Moment hierarchy for a compass–Heisenberg-type model on the kagome lattice with bonds across the hexagons, K = (1, 1, 1), J = −0.2

Spins 1/2 with Pauli matrices σ = (X, Y, Z) sit on the infinite kagome lattice with bonds across the hexagons. Its 2D cell has three sites (A1 to A3), and A2(0,1) is A2 shifted by (0,1) cells. Each cell's nine bonds form three symmetry classes:
class 1, K₁ = 1: x-bonds A1–A2, A1–A3, A2–A3 (making triangles)
class 2, K₂ = 1: y-bonds A1–A2(0,1), A1–A3(−1,1), A2–A3(−1,0) (making triangles)
class 3, K₃ = 1: x-bonds A1–A1(1,0), A2–A2(1,−1), A3–A3(0,1) (diameters of the hexagons, making chains)
H = Σ K σᵞᵢσᵞⱼ + J Σ σᵢ·σⱼ counts each bond once, with J = −0.2. Here γ is the bond's own axis. Bound the ground-state energy per site, e.

Bounds and proved ranges are rounded outwards (lower ends down, upper ends up). Gaps and percentages come from the printed numbers.

Let k₁, k₂, k₃ be the means of ⟨σᵞσᵞ⟩ over each class and c₁, c₂, c₃ those of ⟨σ·σ⟩ over each class. Then e = k₁ + k₂ + k₃ − 0.2 c₁ − 0.2 c₂ − 0.2 c₃. One bond is diagonal in Bell states, with levels −0.4, −1.2, 0.8, 0.8. Term by term, e ≥ −3 × 1.2 = −3.6000.

Any state bounds e from above. These repeat a unit along the given cell vectors, perhaps with commuting or disjoint gates on top, so that interval arithmetic can evaluate them on the infinite lattice.
optimized unit | repeated by | e ≤
twelve unentangled spins | (2,−2) (1,1) | −1 + 10⁻⁶
twelve spins with 36 commuting gates exp(−iθSᶻSᶻ), one a bond, in local axes | (2,−2) (1,1) | −1.1140
one 12-site cluster | (2,−2) (1,1) | −1.0901
one 12-site cluster joined by three 4-site gates | (2,−2) (1,1) | −1.1123

The matrix ⟨P†Q⟩ over any list of operators is positive semidefinite in every state. A ground state averaged over symmetries keeps its energy, so entries can be equated under translations and 6 point operations, and many vanish or coincide by spin symmetries and time reversal. Optimizing over the remaining entries, or moments, is a semidefinite program, whose dual certificate is verified in interval arithmetic. The list is centred on A1, with 1 included, and reach is the sum of an operator's sites' distances from the centre, in bonds. For example, with A1, A2, A2(0,1), A1(1,0) as sites 0 to 3, the matrix's real part includes
P \ Q | X₀ | X₁ | X₂ | iZ₀Y₂ | iZ₀Y₃
X₀ | 1 | k₁ | ⟨X₀X₂⟩ | k₂ | ⟨Y₀Y₃⟩
X₁ | k₁ | 1 | ⟨X₁X₂⟩ | 0 | 0
X₂ | ⟨X₀X₂⟩ | ⟨X₁X₂⟩ | 1 | −⟨Z₀Z₂⟩ | 0
iZ₀Y₂ | k₂ | 0 | −⟨Z₀Z₂⟩ | 1 | ⟨Y₂Y₃⟩
iZ₀Y₃ | ⟨Y₀Y₃⟩ | 0 | 0 | ⟨Y₂Y₃⟩ | 1

rung | operators added (how many) | moments | e ≥ | relative gap to −1.1140 | seconds
1 | X, Y, Z to reach 1 (21); H's own bond strings to reach 1 (18) | 24 | −1.4446 | 30% | <0.1
2 | X, Y, Z to reach 4 (297); H's own bond strings to reach 3 (102) | 1224 | −1.4273 | 28% | 0.9
3 | other Pauli strings on bonds to reach 2 (48) | 1278 | −1.2762 | 15% | 1
4 | X, Y, Z to reach 6 (723); H's own bond strings to reach 4 (150); other Pauli strings on bonds to reach 6 (696) | 6465 | −1.2663 | 14% | 130

Starting from rung 3's −1.2762, each group of operators is either dropped or extended by one shell, and the extensions' gains were used to choose rung 4:
operators | e ≥ if dropped | next reach (how many) | moments | e ≥ if extended
X, Y, Z | −1.4273 | 5 (483) | 1503 | −1.2712
H's own bond strings | −1.2805 | 4 (150) | 1578 | −1.2762
other Pauli strings on bonds | −1.4273 | 3 (204) | 2307 | −1.2717
Of the extensions that were run, that of X, Y, Z gains most, 0.005 or 3.1% of that rung's gap.

Rung 4 raises the −3.6000 found by hand to −1.2663, with a separate certificate that isn't printed. So −1.2663 ≤ e ≤ −1.1140, which is 0.1140 to 0.2663 below the unentangled state's −1. Diagonalizing 15 sites with periods (2,−3) (1,1) gives an uncertified −1.1320. Minimizing and maximizing a mean under rung 3 and e ≤ −1.1140 bounds it too.
symmetry-averaged mean | rung 4, uncertified | best trial state | proved range
k₁ | −0.333 | −0.314 | −0.334 to −0.004
k₂ | −0.249 | −0.131 | −0.334 to 0.045
k₃ | −0.608 | −0.896 | not run
c₁ | 0.106 | −0.138 | not run
c₂ | 0.358 | −0.411 | not run
c₃ | −0.082 | −0.587 | −1.100 to 0.803

At other values of J, rung 3 and a state with commuting gates, its repeating unit and angles chosen afresh for each row, give these bounds, beside some of the rung's uncertified means:
J | e ≥ | e ≤ | relative gap | c₁ | c₂ | c₃
−0.8 | −2.6187 | −2.5878 | 1.2% | 0.93 | 0.93 | 0.91
−0.6 | −2.0767 | −2.0358 | 2.0% | 0.88 | 0.89 | 0.85
−0.4 | −1.5832 | −1.5136 | 4.6% | 0.75 | 0.79 | 0.69
0 | −1.4548 | −1.4153 | 2.8% | −0.33 | −0.59 | −0.91
0.2 | −1.9116 | −1.8068 | 5.8% | −0.55 | −0.68 | −1.38
0.6 | −3.0482 | −2.6869 | 13% | −0.71 | −0.76 | −1.48